Ising tetrahedron of four spins with a mode that stretches two bonds

With Pauli matrices X, Y, Z, and no cut-off on the quanta, whose energy is the unit,
H = h + a†a + gV(a + a†), g = 0.6,
h = 0.25(X₁ + X₂ + X₃ + X₄) + Z₁Z₂ + Z₁Z₃ + Z₁Z₄ + Z₂Z₃ + Z₂Z₄ + Z₃Z₄,
V = Z₁Z₂ + Z₃Z₄.
Enclose the lowest energy E.

Bounds are rounded outwards (lower ones down, upper ones up). Gaps come from the printed numbers.

h has the lowest level −2.327. With |A|² = A†A, dropping |a + gV|² leaves h − 0.36V² ≥ −3.648, where
V² = 2 + 2Z₁Z₂Z₃Z₄.
The bound ignores the commutators
C = [h, V] = −0.5i(Y₁Z₂ + Z₁Y₂ + Y₃Z₄ + Z₃Y₄),
D = [V, C] = −X₁ − X₂ − X₃ − X₄,
C†C = 1 + 0.5(X₁X₂ + X₃X₄) + 0.5(Y₁Z₂Y₃Z₄ + Y₁Z₂Z₃Y₄ + Z₁Y₂Y₃Z₄ + Z₁Y₂Z₃Y₄).

Eigenstates have ⟨[H, Va]⟩ = ⟨(C − V)a − gV²⟩ = 0. Adding cg times this and its adjoint turns the square into |a + g(1 − c)V − gcC|², and leaves h − g²[(1 + c²)V² − c(1 − c)D + c²C†C]. Its lowest level, a lower bound on E for any c, is at least −3.633 at c = 0.03, −3.625 at 0.05, −3.615 at 0.1, −3.616 at 0.15 and −3.630 at 0.2 (near the best of eleven values tried, 10 ms in all). For c = 0.1 the operator is
h − 0.3636V² + 0.0324D − 0.0036C†C = −0.7308 + 0.2176(X₁ + X₂ + X₃ + X₄) − 0.0018(X₁X₂ + X₃X₄) + Z₁Z₂ + Z₁Z₃ + Z₁Z₄ + Z₂Z₃ + Z₂Z₄ + Z₃Z₄ − 0.0018(Y₁Z₂Y₃Z₄ + Y₁Z₂Z₃Y₄ + Z₁Y₂Y₃Z₄ + Z₁Y₂Z₃Y₄) − 0.7272Z₁Z₂Z₃Z₄.

The adiabatic bound works with the coordinate q = (a + a†)/2 instead. The zero-point energy of an oscillator of frequency κ gives a†a ≥ (1 − κ²)q² − (1 − κ)/2, and what is left can be minimized at each q. The lowest level of h + 1.2qV is concave in q, so it lies above its chords, and its slope is at most 2.4 in size. At q = −1.4, −1.2, …, 1.4 it is at least −5.408, −4.932, −4.458, −3.986, −3.516, −3.051, −2.599, −2.327, −2.685, −3.128, −3.584, −4.047, −4.513, −4.982, −5.453. With κ = 0.15 the worst piece is −2.156 − 2.355q + 0.9775q² − 0.425, at q ≈ 1.205, so E ≥ −4.000. A finer and wider grid gives −4.000 at κ = 0.15, and a coherent state at q = 1.15 gives E ≤ −3.541.

Ritz gives −2.988 with 1 quantum, −3.298 with 2, −3.514 with 4 and −3.54972 with 8. From below, E ≥ x if every 16×16 pivot Fₙ = h + n − x − (n + 1)g²VFₙ₊₁⁻¹V is positive, where a completed square shows Fₙ ≥ n/2 for large n. With that and Ritz at 21 quanta, E is in [−3.5498288, −3.5498287] (80 ms). Relative to the shift from h's level (≈ 1.22) the gaps are 8.0% (square), 5.3% (commutator) and 37% (adiabatic).

uncertified means | h | V² | D | C†C
lowest level at c = 0 | −2.29 | 3.78 | 1.58 | 0.52
at c = 0.1 | −2.27 | 3.83 | 1.41 | 0.52
Ritz state, with ⟨a†a⟩ ≈ 1.4 | −2.17 | 3.90 | 0.88 | 1.93

As g varies, with the lower bounds on the left:
g | square | commutator (c) | adiabatic (κ) | E | coherent state
0.15 | −2.406 | −2.402 (0.15) | −2.547 (0.75) | [−2.389, −2.388] | −2.347
0.3 | −2.647 | −2.632 (0.15) | −2.900 (0.5) | [−2.590, −2.589] | −2.545
0.45 | −3.058 | −3.032 (0.15) | −3.373 (0.3) | [−2.968, −2.967] | −2.947
0.6 | −3.648 | −3.615 (0.1) | −4.000 (0.15) | [−3.550, −3.549] | −3.541
0.9 | −5.381 | −5.348 (0.1) | −5.782 (0.1) | [−5.302, −5.301] | −5.298
1.2 | −7.856 | −7.827 (0.05) | −8.287 (0.05) | [−7.799, −7.798] | −7.796